Casimir bounds for Fe₃Cu as a centred triangle

Site 1 is Cu²⁺ (s = 1/2); sites 2, 3, 4 are Fe³⁺ (s = 5/2). H = Σ J Sᵢ·Sⱼ over 6 bonds (model values, cm⁻¹):
J = 40 on 1–2, 1–3, 1–4
J = 20 on 2–3, 2–4, 3–4
Bound E₀, the lowest of its 432 energies, by splitting H into solvable pieces.

Bounds are rounded outwards (lower ones down, upper ones up). Gaps come from the printed bounds.

If H is a sum of pieces, E₀ is at least the sum of their lowest eigenvalues. S(A) sums the spins on the sites A, so S(A)² = Σ s(s+1) + 2Σ Sᵢ·Sⱼ. Two such spins of sizes a and b, coupled to c (written a ⊗ b → c), have S(A)·S(B) = [c(c+1) − a(a+1) − b(b+1)]/2. Images are under the 6 symmetries generated by (3 4) and (2 3).

Minimizing each bond, E₀ ≥ −3×40×(1/2)×(5/2 + 1) − 3×20×(5/2)×(5/2 + 1) = −735. That would need S₂·S(1,3,4) = −1.75 − 2×8.75 = −19.25, below its minimum −16.25.

A star is a site with some of its neighbours. A linear program shares the couplings among stars:
  30 S₁·S(2,3,4) ≥ −30×(1/2)×(15/2 + 1) = −127.5
  10 S₂·S(1,3,4) ≥ −10×(5/2)×(11/2 + 1) = −162.5; likewise S₃·S(1,2,4) and S₄·S(1,2,3)
Pairs in several pieces get their full J: 30 + 10 = 40 on 1–2; 2×10 = 20 on 2–3 (and pairs equivalent by symmetry). So E₀ ≥ −127.5 − 3×162.5 = −615. No weights do better: ⟨Sᵢ·Sⱼ⟩ = −17/12 on 1–2, 1–3, 1–4; −89/12 on 2–3, 2–4, 3–4 obeys all such inequalities at this energy. But it makes S(1,2,3,4)² = 27 + 2×(−3×17/12 − 3×89/12) = −26, below its minimum 0.

Adding triangles and tetrahedra:
  20 S₁·S(2,3,4) ≥ −20×(1/2)×(15/2 + 1) = −85
  10 S(1,2,3,4)² ≥ 0
Pairs in several pieces get their full J: 2×20 = 40 on 1–2. Subtract the squares' s(s+1) terms, 10×0.75 + 30×8.75 = 270. So E₀ ≥ −85 − 270 = −355. Bicliques such as S(1,2)·S(3,4) gain nothing.

S(A)², S(B)² and S(A)·S(B) commute, so mixed pieces are solvable too, bonded or not:
  40 S₁·S(2,3,4) + 10 S(2,3,4)² is least at 1/2 ⊗ 1/2 → 0: 40×(−0.75) + 10×0.75 = −22.5
Subtract the squares' s(s+1) terms, 30×8.75 = 262.5. So E₀ ≥ −22.5 − 262.5 = −285.

Any state's mean energy bounds E₀ from above. A collinear state with 2, 3 down frustrates 1–4, 2–3 and gives −2×125 − 2×50 + 50 + 125 = −175. In a coupled state Sᵢ acts as gᵢS(A) (projection theorem), with g = 1 at first. Joining A to B adds the energy K times the product S(A)·S(B), where K = Σ J gᵢgⱼ over the bonds between them:
  Align S(1,4) to 3: g = 1/6 for s = 1/2 and 5/6 for s = 5/2, inner bonds 40×1.25 = 50.
  S(1,4) with S₂, 3 ⊗ 5/2 → 5/2: product (8.75 − 12 − 8.75)/2 = −6, K = 40×(1/6) + 20×(5/6) = 70/3, energy −140; g scales by (12 − 6)/8.75 = 24/35 and 11/35.
  S(1,2,4) with S₃, 5/2 ⊗ 5/2 → 0: product (0 − 8.75 − 8.75)/2 = −8.75, K = 40×(4/35) + 20×(11/35) + 20×(4/7) = 156/7, energy −195.
So E₀ ≤ 50 − 140 − 195 = −285, with S = 0.

method | certified E₀ | relative gap to −285.00
6 bonds | ≥ −735.00 | 158%
+ 16 stars | ≥ −615.00 | 116%
+ 5 triangles and tetrahedra | ≥ −355.00 | 25%
+ 3 bicliques | ≥ −355.00 | 25%
1 piece as above | ≥ −285.00 | 0
SDP, ⟨O†O⟩ ≥ 0 for O linear in the spins (2 moments, <0.1 s) | ≥ −292.51 | 2.6%
SDP, O quadratic (6 moments, <0.1 s) | ≥ −285.001 | <0.001%
collinear | ≤ −175.00 | 39%
coupled | ≤ −285.00 | 0

The bounds meet: E₀ = −285 cm⁻¹ exactly, and the coupled state minimizes every piece of the last split at once.